Weighted cluster bounds for the Kondo lattice model on a two-dimensional net with hexagons and two sites per cell at n = 3/4

Spin-½ electrons move on an infinite two-dimensional lattice with sites A and B in each cell. Each site i also has a localized spin ½, labelled i′. Each cell's bonds, with the far end's cell offset in brackets, are of two types:
  α: A–B, B–A(1,0)
  β: A–A(1,1)
Coordination numbers are 4 for A, and 2 for B.

  H = −Σ_bonds t T_ij + Σ_sites J_K S_i·S_i′,

with T_ij = Σ_σ (c†_iσ c_jσ + h.c.), n_i = n_i↑ + n_i↓ and S_i the spin at i. Here t = 1 and J_K = 6. There are n = 3/4 electrons per site, or 3/2 per cell, and e is the ground-state energy per site. How well do clusters of 2 to 6 sites, and stars, bound e from below?

Bounds are rounded outwards (lower ones down, upper ones up), and levels are rounded down unless marked “about”. Unless stated otherwise, gaps and percentages come from the printed numbers.

Single bonds. Sharing each site's terms equally among its bonds writes H − μ Σ n_i, with μ = −3.4, as a sum of two-site operators h.
  α, 2 per cell (1 = A, 2 = B): h = −T_12 + 1.5 S_1·S_1′ + 3 S_2·S_2′ + 0.85 n_1 + 1.7 n_2. With N = 0 to 4 electrons the lowest levels are 0, −1.1744, −1.1692, 0.8404 and 5.1.
  β, 1 per cell (1 = A, 2 = A): h = −T_12 + 1.5(S_1·S_1′ + S_2·S_2′) + 0.85(n_1 + n_2). The levels are 0, 0.475 − 0.25√37 ≥ −1.0457, −1.0711, 2.175 − 0.25√37 ≥ 0.6543 and 3.4.
A cell has ⟨Σ n_i⟩ = 1.5, so e ≥ [2 × (−1.1744) − 1.0711 − 3.4 × 1.5]/2 ≥ −4.2600.

Stars. Give each site its own terms, with μ = −3.5, and half of each of its bonds. Its neighbours then enter through a single orbital 2, with hopping ½√(Σt²).
  A: Σt² = 4 × 1², so h = −T_12 + 6 S_1·S_1′ + 3.5 n_1, with lowest levels 0, −0.5 − 0.5√5 ≥ −1.6181, −1.4845, 3 − √17 ≥ −1.1232 and 7 for N = 0 to 4.
  B: Σt² = 2 × 1², so h = −√0.5 T_12 + 6 S_1·S_1′ + 3.5 n_1, with lowest levels 0, −0.5 − 0.5√3 ≥ −1.3661, −1.2574, 3 − 0.5√66 ≥ −1.0621 and 7 for N = 0 to 4.
So e ≥ [−1.6181 − 1.3661 − 3.5 × 1.5]/2 = −4.1171.

Upper bounds come from trial states. Uncorrelated sites, filled at random so as to minimize just the on-site terms, have energy −3.375. A Fermi sea among frozen local spins in a doubled cell (a net spin of 0.12 per site, densities that differ by up to 0.31 on equivalent sites) gives e ≤ −1.9015. Separate strips holding 5/6 of the bonds, in matrix-product states of bond dimension 120, give e ≤ −3.7538. A gap is the distance from a lower bound to −3.7538, relative to the energy −3.375 + 3.7538 = 0.3788 gained over the uncorrelated sites.

Anderson's clusters. Averaging a ground state over the lattice's symmetries keeps its energy and gives equivalent terms equal means. So if a cluster operator h has the same total coefficient, for each type of term, as one cell of H − μ Σ n_i, then 2e − 1.5μ = ⟨h⟩, which is at least the lowest level λ of h over all sectors of particle number and Sᶻ. Each bound has its own best μ, and a cluster's means refer to a mixture of the lowest states of h with the right density. The table gives the lower bound on e when each total is shared equally, and when the shares are optimized. Sites are named by position, so B10 is site B of cell (1,0).
row | sites | shape | bonds | largest sector | equal weights | optimized | gap | seconds
(a) | A00 B00 A11 | path | 1α 1β | 56 | −4.1781 | −4.1097 | 94% | <0.1
(b) | A00 B00 A11 B11 | path | 2α 1β | 346 | −4.0596 | −4.0596 | 81% | <0.1
(c) | A00 B00 A10 A11 | path | 2α 1β | 346 | −4.0805 | −4.0381 | 75% | 0.2
(d) | A00 B01 A11 B11 A22 | star | 2α 2β | 2252 | −4.0747 | −3.9375 | 48% | 0.8
(e) | A00 B00 A10 A11 B11 A21 | 6-ring | 4α 2β | 15184 | −3.9665 | −3.9665 | 56% | 22
With equal weights (d) loses to some smaller cluster. Optimized, (d) with 5 sites beats every equal-weight row.

Number the sites as listed, from 1. Row (a) has bonds α 12, β 13. Its optimized weights, at μ = −3.23, round to
  h = −2 T_12 − T_13 + 4.68 S_1·S_1′ + 1.32 S_3·S_3′ + 6 S_2·S_2′ + 2.67 n_1 + 0.56 n_3 + 3.23 n_2.
With 0, 1, 2, … electrons the lowest levels are about 0.00, −2.62, −3.374, −3.376, −1.70, 4.29, 12.92. The proved minimum gives e ≥ [−3.3759 − 3.23 × 1.5]/2 ≥ −4.1105. A separate certificate, not shown, has less rounded coefficients, and its own minimum over all particle numbers gives −4.1097.

Row (c) has bonds α 12 23, β 14. Its optimized weights, at μ = −3.56, round to
  h = −1.33 T_12 − 0.67 T_23 − T_14 + 3.55 S_1·S_1′ + 0.79 S_3·S_3′ + 1.66 S_4·S_4′ + 6 S_2·S_2′ + 2.05 n_1 + 0.52 n_3 + 0.99 n_4 + 3.56 n_2.
The levels are about 0.00, −1.96, −2.736, −2.736, −2.58, −1.39, 0.89, 5.81, 14.24. The proved minimum gives e ≥ [−2.7363 − 3.56 × 1.5]/2 ≥ −4.0382. A separate certificate with less rounded coefficients gives −4.0381.

Row (d) has bonds α 23 34, β 13 35. In its certificate, at μ = −3.92, h is the sum over rows of the coefficient times the average of the operators.
operators | equal share | mean at equal shares (uncertified) | optimized coefficient, rounded
S_i·S_i′ on A, total 6:
  S_1·S_1′, S_5·S_5′ | 2/3 | −0.59 | 1.16
  S_3·S_3′ | 1/3 | −0.23 | 4.84
n_i on A, total 3.92:
  n_1, n_5 | 2/3 | 0.80 | 0.85
  n_3 | 1/3 | 0.57 | 3.07
The terms that leave no choice add −2(T_23 + T_34)/2 − (T_13 + T_35)/2 + 6(S_2·S_2′ + S_4·S_4′)/2 + 3.92(n_2 + n_4)/2.
The levels are about 0.00, −1.58, −1.89, −1.993, −1.996, −1.74, −0.86, 0.12, 4.26, 8.48, 15.68. The proved minimum gives e ≥ [−1.9959 − 3.92 × 1.5]/2 ≥ −3.9380. A separate certificate with less rounded coefficients gives −3.9375. Equal weights let ⟨S_3·S_3′⟩ exceed ⟨S_1·S_1′⟩ by 0.36, and the optimum brings both to about −0.45.

Reweighting (d) gains 0.1372, or 43% of its gap at equal weights. By the unrounded bounds of separate runs, reweighting only S_i·S_i′ gives 55% of that gain and only n_i gives 16%.

The gap 0.1837 of (d) splits among the terms of H by the difference of their uncertified means:
term | coefficient per site | mean in the bound | in the best trial state | part of the gap
T_ij on α bonds | −1 | 0.4883 | 0.3765 | 0.112
T_ij on β bonds | −0.5 | 0.4649 | 0.2233 | 0.121
S_i·S_i′ on A | 3 | −0.4484 | −0.4881 | −0.119
S_i·S_i′ on B | 3 | −0.6238 | −0.6005 | 0.070

Result: −3.9375 ≤ e ≤ −3.7538, a gap of 48%. The lower bound comes from the separate certificate for row (d).